The mean square radius and mean inverse radius of a quark pair in the Cornell potential, for l = 2

One particle moves in the 3D continuum with H = −½∇² + V, where V = −3/(2r) + r. Its lowest state with angular momentum l = 2 is ψ, with energy E₀. Enclose the mean square radius ⟨r²⟩ and the mean inverse radius ⟨1/r⟩, using trial functions that are r² exp(−κr) times a polynomial of n terms. Bounds are rounded outwards. Widths are taken from the printed bounds; other table entries, intermediate steps and diagnostics use unrounded values.

The bound τ is rounded up, except where it multiplies another number. The table's energies E are rounded up too.

As r is convex in 1/r, it lies above its tangent at r = 7/3, 14/3 − 49/(9r). So V ≥ 14/3 − 125/(18r), and the second l = 2 level is at least β = 14/3 − (125/18)²/32 = 32759/10368 ≈ 3.159.

Take the radial trial function φ = (1 + 10r)g, with g = r² exp(−9r/4). Averages over the density g²r² are [rᵏ] = (k + 6)!/(720×(9/2)ᵏ). Hφ = hg, with h = −99/(4r) + 2319/32 − 389r/16 + 10r². The squared norm is 1 + 280/9 + 22400/81 = 25001/81, while [(1 + 10r)h] = −297/16 − 5601/32 + 39221/36 − 52220/81 + 44800/81 = 2084677/2592 ≈ 804.274 and [h²] ≈ 264627/640 − 688743/256 + 6455.188 − 6251.456 + 3656527/648 − 217840/81 + 896000/729 ≈ 2109.30. So E ≈ 2.6057, which before rounding leaves the variance σ² ≈ 0.043957. By Temple and Eckart, φ's angle to ψ has tan θ ≤ τ = σ/(β − E) = 0.20966/0.55388 ≈ 0.37853.

A small angle alone does not bound an unbounded A. But expanding ⟨ψ|A|φ⟩ about either state shows that their means differ by at most τ(Δ + Δ_ψ), where Δ and Δ_ψ are the standard deviations of A in φ and ψ. For A = r², φ has ⟨A⟩ = 978656/225009 ≈ 4.349 and ⟨A²⟩ ≈ 27.944, so Δ = 3.004. The gap limits ψ's spread: Aψ's excited part has the energy ½⟨A′²⟩, so Δ_ψ² ≤ ⟨A′²⟩/(2(β − E)) = 3.611⟨r²⟩. The unknown X = ⟨r²⟩ then obeys X ≤ 5.487 + 0.7193√X, so X ≤ 7.450. From below, A ≥ 0 is enough (Weinhold): ⟨A⟩ ≥ ⟨ψ|A|φ⟩²/4.349 ≥ (4.349 − 0.3785×3.004)²/(4.349(1 + τ²)) ≈ 2.074.

For A = 1/r, φ has ⟨A⟩ = 57123/100004 ≈ 0.5712 and ⟨A²⟩ ≈ 0.37477, so Δ = 0.2202. For l = 2, the kinetic energy T obeys T/2 − 3/(2r) ≥ −1/4, so T ≤ 2(H + 1/4), and Hardy's 1/r² ≤ 8T/25 gives Δ_ψ² ≤ 1.828 − ⟨A⟩² ≤ 1.302², with the lower bound found next. So ⟨A⟩ ≤ 0.5712 + 0.3785×(0.2202 + 1.302) ≈ 1.148. From below, A ≥ 0 is enough (Weinhold): ⟨A⟩ ≥ ⟨ψ|A|φ⟩²/0.5712 ≥ (0.5712 − 0.3785×0.2202)²/(0.5712(1 + τ²)) ≈ 0.3644.

Each row takes the round κ with the least τ, in a range set by a numerical estimate of ⟨r⟩, with round coefficients up to n = 2 and Ritz vectors beyond, all evaluated in exact rationals. The times leave out the search:
n | κ | ms | E | σ | τ | ⟨r²⟩ in φ | in ψ | ⟨1/r⟩ in φ | in ψ
1 | 8/5 | 0.3 | 2.66750 | 0.451 | 0.916 | 5.469 | [0.2, 17.0] | 0.5333 | [0.10, 2.00]
2 | 9/4 | 0.5 | 2.60575 | 0.210 | 0.379 | 4.349 | [2.07, 7.45] | 0.5712 | [0.36, 1.15]
3 | 8/3 | 1 | 2.59428 | 0.103 | 0.183 | 4.462 | [3.37, 5.81] | 0.5526 | [0.465, 0.821]
4 | 3 | 1 | 2.59288 | 0.0432 | 0.0762 | 4.426 | [3.99, 4.96] | 0.5529 | [0.519, 0.664]
6 | 7/3 | 2 | 2.59233 | 0.00914 | 0.0162 | 4.395 | [4.30, 4.51] | 0.5533 | [0.546, 0.577]
8 | 7/2 | 3 | 2.59232 | 0.00104 | 0.00184 | 4.394 | [4.384, 4.406] | 0.5533 | [0.5525, 0.5560]
12 | 7/2 | 7 | 2.59232 | 2.98×10⁻⁵ | 5.26×10⁻⁵ | 4.39382 | [4.39353, 4.39417] | 0.553289 | [0.553267, 0.553364]

The last intervals are 0.015% and 0.018% of their middles wide. Finite differences (uncertified) give ⟨r²⟩ = 4.394 and ⟨1/r⟩ = 0.5533, and the rest of the spectrum from 3.82, so β keeps 46% of the gap. The worked φ's true tan θ is 0.073, against 0.38. For ⟨r²⟩, the true Δ_ψ is 2.67, against the last row's bound of 3.94.